Bounding an observable with 2-RDM conditions: 6 electrons in 5 orbitals of triazene with its N1–N2–N3–H6 dihedral at 45°

Triazene (H₃N₃, SMILES NN=N, with its heavy atoms numbered from the left), turned about its N2–N3 bond so that the dihedral N1–N2–N3–H6 is 45° (from 0°). Bond lengths in Å: N1–N2 1.32; N2–N3 1.22. We keep 6 electrons in 5 localized RHF/def2-SVP orbitals, and freeze the other 18. Filled in the mean field: 1 = σ(N1–N2), 2 = sp(N2), 3 = π(N2–N3). Empty: 4 = π*(N2–N3), 5 = σ*(N1–N2).

H = Σ h_pq E_pq + ½ Σ (pq|rs)(E_pq E_rs − δ_qr E_ps), where E_pq = a_p†a_q + b_p†b_q, and a and b annihilate up and down electrons. Our bounds are for this finite model, defined by these rounded integrals, with h_pq = h_qp, (pq|rs) = (qp|rs) = (rs|pq) and all others zero. Repulsion integrals under 4 were replaced by their mean field. All energies are in millihartree.
h11 = −3688, h22 = −3244, h33 = −2705, h44 = −2611, h55 = −2500, h12 = −179, h13 = −19, h14 = −9, h15 = 401, h23 = 35, h24 = −9, h25 = 34, h34 = −466, h35 = 13, h45 = −39
(11|11) = 835, (11|22) = 518, (11|33) = 402, (11|44) = 487, (11|55) = 751, (22|22) = 779, (22|33) = 445, (22|44) = 526, (22|55) = 547, (33|33) = 543, (33|44) = 522, (33|55) = 414, (44|44) = 558, (44|55) = 505, (55|55) = 740
(12|12) = 26, (13|13) = 13, (14|14) = 20, (15|15) = 186, (23|23) = 25, (24|24) = 49, (25|25) = 37, (34|34) = 156, (35|35) = 12, (45|45) = 28
(11|12) = 13, (11|14) = 9, (11|15) = −4, (11|24) = 4, (11|25) = −45, (11|34) = 122, (22|12) = 31, (22|15) = −132, (22|25) = 4, (22|34) = 148, (22|35) = −6, (22|45) = −7, (33|12) = −4, (33|15) = −83, (33|23) = −4, (33|25) = 16, (33|34) = −27, (44|12) = 8, (44|15) = −91, (44|34) = 38, (44|45) = −4, (55|12) = 8, (55|14) = 6, (55|15) = −17, (55|25) = −30, (55|34) = 125
(12|15) = −16, (12|25) = −23, (12|34) = 13, (13|14) = 14, (13|23) = 7, (13|24) = 12, (13|35) = −11, (13|45) = −17, (14|23) = 10, (14|24) = 16, (14|35) = −13, (14|45) = −18, (15|25) = −12, (15|34) = −45, (23|24) = 34, (23|35) = −5, (23|45) = −10, (24|35) = −9, (24|45) = −16, (25|34) = −8, (35|45) = 16

We want two-sided bounds on A = n4 + n5, the number of electrons excited into π*(N2–N3) and σ*(N1–N2), in the lowest singlet. Which conditions matter for it? The variational 2-RDM (two-electron reduced density matrix) lower bound, or bootstrap, is a semidefinite program. Its unknowns are the one- and two-body moments (expectation values), and it minimizes ⟨H⟩ under conditions that the true state meets. The moments that it finds, the minimizer, need not be those of any state. They can be taken real, and averaged over spin rotations. We start with the sum rules ⟨N⟩ = 6, ⟨E_pq N⟩ = 6⟨E_pq⟩ and ⟨S²⟩ = 0, and with ⟨O†O⟩ ≥ 0 for every O that removes two electrons (the P condition), adds two (Q) or moves one (G). To bound A, we minimize ⟨A⟩ or ⟨−A⟩ instead, with the ceiling ⟨H⟩ ≤ −11835.19, which is just above the energy of the trial state. At each step we try further conditions, going on to larger ones, up to a limit, if none gains much. We shortlist them by their results, and from that list keep the cheapest that narrows the range at least half as much as the best. Tables also give the gain in the energy bound.

For orbital 1, say, α1 = a1†a1, β1 = b1†b1, α1′ = 1 − α1, n1 = E11, m1 = 2 − n1, and d1 projects on double occupation. A configuration lists the number of electrons in each orbital. We compare with a trial state, here the lowest singlet eigenvector, at −11835.195. Its main configurations, with their weights rounded down, are 22200 95.4%, 22020 3.3%, 02202 0.56%, 20220 0.16%, 12111 0.13%, 22110 0.08%. Numbers are computed in floating point unless they are called proved. Proved bounds are rounded outwards. Unproved energies and gains can be off by 1 in their last digit, as we round them so that they add up. Working uses the printed numbers, an expectation value given without working uses the unrounded moments, and a 0 may be a small number rounded.

The trial state has ⟨A⟩ = 0.0898. Adding λA to H, made Hermitian, would change its energy by λ⟨A⟩ − ½χλ² to second order, with χ = 0.371 per hartree. So actual states with a small extra energy g can shift ⟨A⟩ by about √(2χg). P, Q and G bound the energy by −11837.256, which is g = 2.066 below the ceiling, and that suggests a range of ±0.0392. Diagonalizing H + λA for all λ shows that actual singlet states within that g shift it by −0.0346 and +0.0437 at most.

Step 1. The range is 0.0588 to 0.1389, a width of 0.0801. We always look at the end that is further from the trial state's value. Here that is the upper end, the minimizer of ⟨−A⟩. We show a few of the moments, rounded, in units of 10⁻⁵. We mostly pick ones that differ a lot from the trial state's, or that A or a test below depends on.
moment | meaning | trial state | minimizer
m3 | holes in π(N2–N3) | 7129 | 11226
n4 | electrons in π*(N2–N3) | 7487 | 11963
n5 | electrons in σ*(N1–N2) | 1495 | 1928
m1n5 | holes in σ(N1–N2) times electrons in σ*(N1–N2) | 2561 | 3428
m3n4 | holes in π(N2–N3) times electrons in π*(N2–N3) | 13983 | 22154
E21² | a pair from σ(N1–N2) to sp(N2) | 350 | 675
E43² | a pair from π(N2–N3) to π*(N2–N3) | −36225 | −44817
Against the trial state, the minimizer changes the terms of H that move no electrons by +23.09. Among the others, it saves most on moving a pair from π(N2–N3) to π*(N2–N3) (−13.40).

To find the numbered tests, we scan thousands of simple inequalities at the minimizer, and pick a few that it breaks, favouring short ones with a large estimated gain.

Erdahl's T1 condition is ⟨O†O + OO†⟩ ≥ 0 for any sum O of products of three annihilators. The three-body terms cancel.
(1) This tests the amplitude for moving a pair from σ(N1–N2) to sp(N2) with the T1 operators u = a1b1a5, v = a2b2a5 and w = a1b1a4, writing (u,v) for ⟨u†v + vu†⟩.
(u,u) = ⟨α1β1α5 + α1′β1′α5′⟩ = ⟨α5 + α1′β1′ − α1′α5 − β1′α5⟩ = 964 + 765 − 867 − 846 = 16
(v,v) = ⟨α2β2α5 + α2′β2′α5′⟩ = ⟨α5 + α2′β2′ − α2′α5 − β2′α5⟩ = 964 + 398 − 187 − 191 = 984
(w,w) = ⟨α1β1α4 + α1′β1′α4′⟩ = ⟨α4 + α1′β1′ − α1′α4 − β1′α4⟩ = 5981 + 765 − 295 − 302 = 6149
(u,v) = ⟨a2†b2†b1a1⟩ = 338
(u,w) = ⟨a5†a4 − a5†a4α1′ − a5†a4β1′⟩ = 353 − 57 − 50 = 246
(v,w) = 0
For O = 17u − 5v − w, (O,O) = 289(16) + 25(984) + 6149 − 170(338) − 34(246) + 10(0) = −30451, which is impossible. The trial state gives 8034.

(2) X = β2′ + α3′ + β3′ − β4 takes integer values, so X(X − 1) ≥ 0.
⟨½X(X − 1)⟩ = ⟨β4 + β2′α3′ + β2′β3′ − β2′β4 + α3′β3′ − α3′β4 − β3′β4⟩ = 5981 + 67 + 31 − 412 + 5382 − 5489 − 5588 = −28, which is impossible. The trial state gives 20.3.

T2 is like T1, but for products of a creator followed by two annihilators. Three sets in braces give the orbitals for each of O's three factors. Doublet or quartet limits O to that spin. We can ask that a few orbitals have a positive reduced density matrix, with only the electron numbers and spins that the other orbitals can complete. Its higher moments are new unknowns, shared with any other condition on those orbitals. A triangle inequality says that the probabilities of an occupation pattern on three spin orbitals and of its opposite have a nonnegative sum. The Brillouin conditions are ⟨[H, E_pq]⟩ = 0, which holds in any eigenstate. The stability condition is ⟨[O†, [H, O]]⟩ ≥ 0 for every combination O of the E_pq, which keeps N and S and so can't lower the energy.
A condition's cost is its number of Lagrange multipliers: one for an equation or inequality, and r(r + 1)/2 for each spin block with r rows, which makes 1000 for P, Q and G.
To search for good orbitals for a type of condition, we estimate the gains of many choices for the end that we look at, solve with up to three of the most promising, and list the best for that end. Other candidates may just take the orbitals of a numbered test. In all we solve with 13 conditions, and list 8.
condition | cost | energy gain | least ⟨A⟩ | greatest ⟨A⟩ | width
Brillouin conditions | 10 | 0.000 | 0.0588 | 0.1388 | 0.0800
(2) for every choice of orbitals | 30 | 0.050 | 0.0592 | 0.1386 | 0.0794
T1 on {1,2}{1,2}{4,5} | 39 | 0.438 | 0.0616 | 0.1326 | 0.0710
density matrix of {1,2,5} | 91 | 0.627 | 0.0633 | 0.1302 | 0.0669
quartet T2 on {1,2,5}†{1,4,5}{3,4,5} | 171 | 0.800 | 0.0647 | 0.1273 | 0.0626
T1 on {1,5}{1,3,4}{3,4,5} | 181 | 0.428 | 0.0616 | 0.1328 | 0.0712
all triangle inequalities | 240 | 0.050 | 0.0592 | 0.1386 | 0.0794
stability condition | 325 | 0.000 | 0.0588 | 0.1389 | 0.0801
The Brillouin conditions close 0% of the energy gap, and under 1% of the range. We keep T1 on {1,2}{1,2}{4,5}.

Step 2. We look at the upper end, the minimizer of ⟨−A⟩. The unit is now 10⁻⁴.
moment | meaning | trial state | minimizer
m3 | holes in π(N2–N3) | 713 | 1072
n4 | electrons in π*(N2–N3) | 749 | 1136
n5 | electrons in σ*(N1–N2) | 150 | 190
E43² | a pair from π(N2–N3) to π*(N2–N3) | −3623 | −4386
E31E54 | electrons from σ(N1–N2) to π(N2–N3) and from π*(N2–N3) to σ*(N1–N2) | 174 | 348
With K = n4 + n5 electrons excited, ⟨K(K − 1)⟩/⟨K⟩ would be 1 for double excitations alone. It is 1.01 in the trial state and 1.17 in the minimizer, whose excitations come in larger bunches.

(3) This tests the amplitude for moving two electrons from σ(N1–N2) and π*(N2–N3) to π(N2–N3) and σ*(N1–N2) with the T1 operators u = a1a4b5, v = a1b4a5 and w = a3a5b5.
(u,u) = ⟨α1α4β5 + α1′α4′β5′⟩ = ⟨α1′ − α1′α4 − α1′β5 + α4β5⟩ = 85 − 29 − 81 + 38 = 13
(v,v) = ⟨α1β4α5 + α1′β4′α5′⟩ = ⟨α1′ − α1′β4 − α1′α5 + β4α5⟩ = 85 − 32 − 83 + 38 = 8
(w,w) = ⟨α3α5β5 + α3′α5′β5′⟩ = ⟨α3′ − α3′α5 − α3′β5 + α5β5⟩ = 536 − 26 − 25 + 85 = 570
(u,v) = ⟨−a4†b5†b4a5⟩ = −7
(u,w) = ⟨a3†a5†a4a1⟩ = 93
(v,w) = ⟨−a3†b5†b4a1⟩ = −81
For O = 3u − 3v − w, (O,O) = 9(13) + 9(8) + 570 − 18(−7) − 6(93) + 6(−81) = −159, which is impossible. The trial state gives 152.

Braces limit O to some orbitals.
We solve with 11 conditions, and list 7.
condition | cost | energy gain | least ⟨A⟩ | greatest ⟨A⟩ | width
(3) with any coefficients | 6 | 0.048 | 0.0620 | 0.1322 | 0.0702
Brillouin conditions | 10 | 0.003 | 0.0616 | 0.1325 | 0.0709
T1 on {5}{1,3}{4,5} | 24 | 0.056 | 0.0621 | 0.1320 | 0.0699
T1 on {1,2,5} | 37 | 0.093 | 0.0622 | 0.1313 | 0.0691
all triangle inequalities | 240 | 0.008 | 0.0616 | 0.1326 | 0.0710
T1 on {1,3}{2,5}{1,2,4,5} | 289 | 0.344 | 0.0644 | 0.1275 | 0.0631
quartet T2 on {1,2,3,5}†{1,4,5}{3,4,5} | 300 | 0.746 | 0.0683 | 0.1204 | 0.0521
We keep quartet T2 on {1,2,3,5}†{1,4,5}{3,4,5}.

Step 3. We look at the upper end, the minimizer of ⟨−A⟩.
moment | meaning | trial state | minimizer
m3 | holes in π(N2–N3) | 713 | 964
n4 | electrons in π*(N2–N3) | 749 | 1022
n5 | electrons in σ*(N1–N2) | 150 | 182
E43² | a pair from π(N2–N3) to π*(N2–N3) | −3623 | −4165
E51² | a pair from σ(N1–N2) to σ*(N1–N2) | −1526 | −1628
⟨K(K − 1)⟩/⟨K⟩ is 1.18, against 1.01 in the trial state.

T2′ extends T2 by letting each of its two squares add its own single annihilators, on any of the same orbitals, to O.
We solve with 20 conditions, and list 8.
condition | cost | energy gain | least ⟨A⟩ | greatest ⟨A⟩ | width
Brillouin conditions | 10 | 0.002 | 0.0683 | 0.1203 | 0.0520
T2′ on {1,2} | 81 | 0.000 | 0.0683 | 0.1204 | 0.0521
T1 on {1,2}{1,5}{2,3,5} | 130 | 0.115 | 0.0693 | 0.1177 | 0.0484
T1 on {1,2,3,5} | 220 | 0.146 | 0.0696 | 0.1170 | 0.0474
T2′ on {4,5}†{1,3}{4,5} | 336 | 0.050 | 0.0689 | 0.1197 | 0.0508
T2′ on {1,2,5} | 606 | 0.127 | 0.0697 | 0.1178 | 0.0481
all of T1 | 875 | 0.502 | 0.0752 | 0.1091 | 0.0339
T2 on {3,4,5}†{1,3,4}{3,4,5} | 1074 | 0.160 | 0.0704 | 0.1178 | 0.0474
We keep all of T1.

Step 4. We look at the upper end, the minimizer of ⟨−A⟩. The unit is now 10⁻⁵.
moment | meaning | trial state | minimizer
d4 | π*(N2–N3) doubly occupied | 3616 | 4487
m3 | holes in π(N2–N3) | 7129 | 8749
n4 | electrons in π*(N2–N3) | 7487 | 9247
n5 | electrons in σ*(N1–N2) | 1495 | 1662
E43² | a pair from π(N2–N3) to π*(N2–N3) | −36225 | −39922

(4) This tests the amplitude for moving an electron from π(N2–N3) to π*(N2–N3) with the T2 operators u = b4†a4a5, v = b4†a3a5 and w = b3†a1a4.
(u,u) = ⟨α4β4′α5 + α4′β4α5′⟩ = ⟨β4 − α4β4 + α4α5 − β4α5⟩ = 4624 − 4487 + 152 − 232 = 57
(v,v) = ⟨α3β4′α5 + α3′β4α5′⟩ = ⟨α5 + α3′β4 − α3′α5 − β4α5⟩ = 831 + 4262 − 122 − 232 = 4739
(w,w) = ⟨α1β3′α4 + α1′β3α4′⟩ = ⟨α1′ − α1′β3′ − α1′α4 + β3′α4⟩ = 751 − 138 − 161 + 4262 = 4714
(u,v) = ⟨−a4†a3β4 + a4†a3α5⟩ = −(−502) + (−3) = 499
(u,w) = ⟨a5†b3†b4a1⟩ = −253
(v,w) = 0
For O = 19u − 2v + w, (O,O) = 361(57) + 4(4739) + 4714 − 76(499) + 38(−253) − 4(0) = −3291, which is impossible. The trial state gives 2999.

We solve with 9 conditions, and list 6.
condition | cost | energy gain | least ⟨A⟩ | greatest ⟨A⟩ | width
(4) alone | 1 | 0.010 | 0.0754 | 0.1089 | 0.0335
(4) with any coefficients | 6 | 0.011 | 0.0755 | 0.1089 | 0.0334
Brillouin conditions | 10 | 0.000 | 0.0753 | 0.1091 | 0.0338
all triangle inequalities | 240 | 0.000 | 0.0752 | 0.1091 | 0.0339
density matrix of {1,3,4,5} | 475 | 0.244 | 0.0807 | 0.1009 | 0.0202
T2 on {2,3,4}†{3,4}{1,3,5} | 681 | 0.106 | 0.0775 | 0.1063 | 0.0288
We keep the density matrix of {1,3,4,5}.

For comparison, we add whole conditions to P, Q and G in place of ours.
condition | cost | energy gap | width | width with the Brillouin conditions too
all of T1 | 875 | 0.548 | 0.0409 | 0.0409
all of T2′ | 10455 | 0.008 | 0.0063 | 0.0063

For the conditions that we kept, the Lagrange multipliers write A and −A as constants plus terms with nonnegative expectation values (sum-of-squares certificates, too long to print). Rounding them and the trial state, checking in exact arithmetic and rounding the result outwards proves 0.0806 ≤ ⟨A⟩ ≤ 0.1010.